The 4fδ level of NaLi¹³⁺ at R = 1 bohr

An electron in ℝ³ has H = −½Δ − 11/r_A − 3/r_B in atomic units, with A and B fixed 1 apart. In ξ = r_A+r_B and η = r_B−r_A, 4fδ has axial angular momentum m = 2, no node in ξ and one node in η. We enclose the 4fδ eigenvalue E.

Bounds are rounded outwards (lower ones down, upper ones up). Gaps and percentages come from the printed numbers, unless stated otherwise.

At R = 0 the level is the 4f state of charge 14, at −49/8. 3dδ and 4fδ never cross, so at large R they end at −121/18 (n = 3 on A) and −121/32 (n = 4 on A), 4fδ with parabolic numbers n₁ = 0, n₂ = 1.

With E = −2p², 2r_Ar_B(H−E) splits into
X = −∂(ξ²−1)∂ + 4/(ξ²−1) + p²(ξ²−1) − 14ξ on ξ > 1 and Y = −∂(1−η²)∂ + 4/(1−η²) + p²(1−η²) − 8η on |η| < 1.
Let α be X's lowest eigenvalue, and β Y's second. Both grow with p, and they cancel at the p of 4fδ. So any p and λ with α ≥ λ ≥ −β prove E ≥ −2p², and the reverse inequalities prove the reverse.

For a lower bound take p = 1.74 and λ = −14, and put ν = 14/2p = 350/87 and x = 3.48(ξ−1). Expand in Laguerre functions, f = x e^(−x/2) Σ cₖLₖ⁽²⁾(x), whose squared norms go as the binomials C(k+2,2). X is the diagonal 6.96(k+3/2) − ν(ν−1) − 14, plus D†D with D = x d/dx + x/2 − 263/87, minus 6.96/(x+6.96). D†D is a sum of squares that link neighbouring k. The last term is −1 plus more squares, since f²x/(x+6.96) is the minimum of (f−d)² + xd²/6.96 over a second series d with coefficients dₖ. Dropping the squares that reach k ≥ 2 can only lower X + 14. It leaves a diagonal tail ≥ 11.1 and this form, exact in the proof and rounded here:
−2.721c₀² + 12.72c₁² + (2.023c₀ + 3c₁)² + (c₀ − d₀)² + 3(c₁ − d₁)² + 0.4310(d₀ − d₁)².
Gaussian elimination, here and below on the exact form, gives the pivots 1.43 (d₀), 1.67 (c₀), 3.25 (d₁), 1.57 (c₁). Each negative one counts an eigenvalue under λ, and with no negative pivot, α ≥ −14.

On series Σ (2l+1)uₗPₗ⁽²⁾(η) of associated Legendre functions, Y − 14 has the form Σ C(l+2,4)[(2l+1)(l²+l−22)uₗ² + 8(l+3)(uₗ−uₗ₊₁)² + 3.0276(l+3)(l+4)(uₗ−uₗ₊₂)²/(2l+3)]. Dropping the squares that reach l ≥ 7 leaves a tail ≥ 34 and this symmetric 5×5 band matrix:
l | diagonal | to l+1 | to l+2 | pivot
2 | −27.02 | −40 | −12.98 | −27.0
3 | 0.644 | −240 | −70.64 | 59.8
4 | 1054 | −840 | −231.2 | 246
5 | 6231 | −2240 | – | 1220
6 | 20671 | – | – | 11663
With one negative pivot, β ≥ 14 and E ≥ −2(1.74)² ≥ −6.06.

For an upper bound keep every square, but set the coefficients with k ≥ 2 or l ≥ 7 to zero, which can only raise α and β. At p = 1.72, λ = −14.05 and ν = 175/43, X + 14.05 gives
−3.123c₀² + 11.27c₁² + (2.070c₀ + 3c₁)² + 3(1.070c₁)² + (c₀ − d₀)² + 3(c₁ − d₁)² + 0.4360(d₀ − d₁)² + 1.744d₁²,
which is about −1.4 at (d₀, c₀, d₁, c₁) = (8, 12, −1, −3), so α < −14.05. Y − 14.05 gives Σ C(l+2,4)[(2l+1)(l²+l−22.05)uₗ² + 8(l+3)(uₗ−uₗ₊₁)² + 2.9584(l+3)(l+4)(uₗ−uₗ₊₂)²/(2l+3)]:
l | diagonal | to l+1 | to l+2 | pivot
2 | −27.57 | −40 | −12.68 | −27.6
3 | −2.721 | −240 | −69.03 | 55.3
4 | 1042 | −840 | −225.9 | 160
5 | 6783 | −2240 | – | −1105
6 | 26903 | – | – | 39784
With 2 negative pivots, β < 14.05 and E < −5.91.

Keeping N Laguerre and L Legendre terms, and tuning p, gives these bounds on E. The spreads are the distances between the two bounds on α, and on β, at the true p.
N | L | α spread | β spread | lower | upper | gap/(−E) | time
0 | 0 | – | – | −13.5 | none | – | 6 ms
2 | 3 | 0.2 | 3 | −7.00 | −5.86 | 19% | 6 ms
2 | 5 | 0.2 | 0.03 | −6.013 | −5.935 | 1.3% | 7 ms
3 | 7 | 1×10⁻⁵ | 2×10⁻⁵ | −5.959495 | −5.959482 | 0.00022% | 7 ms
4 | 9 | 1×10⁻⁷ | 5×10⁻⁹ | −5.959484424 | −5.959484372 | 8.7×10⁻⁷% | 8 ms
The first row, with no squares, solves 6p + 7/p − 49/p² = 11. With long cuts but one whole group of squares omitted, the bound is −9.86 without 8(1−η) (65% too low), −6.90 without p²(1−η²) (16% too low), −6.79 without D†D (14% too low) and −6.10 without the differences of the dₖ (2.4% too low).

Uncertified, the eigenfunctions of X and Y for 4fδ have ⟨ξ⟩ = 2.369, ⟨ξ²⟩ = 6.107, ⟨η⟩ = 0.023 and ⟨η²⟩ = 0.283. So ⟨1/r_A⟩ = 2(2.369 + 0.023)/(6.107 − 0.283) = 0.821, ⟨1/r_B⟩ = 2(2.369 − 0.023)/(6.107 − 0.283) = 0.806. Their unrounded values give ⟨−½Δ⟩ = 5.49 and, by the virial theorem, dE/dR = 0.47.

Going through the components of 4f, cuts that reach a gap of 0.01% before rounding give:
level | ξ, η nodes | p | N | L | E
4fσ | 0, 3 | 1.9 | 4 | 9 | [−7.1576, −7.1575]
4fπ | 0, 2 | 1.8 | 4 | 7 | [−6.4684, −6.4677]
4fδ | 0, 1 | 1.7 | 3 | 6 | [−5.9598, −5.9594]
4fφ | 0, 0 | 1.7 | 3 | 5 | [−5.6171, −5.6168]
This proves 4fσ < 4fπ < 4fδ < 4fφ.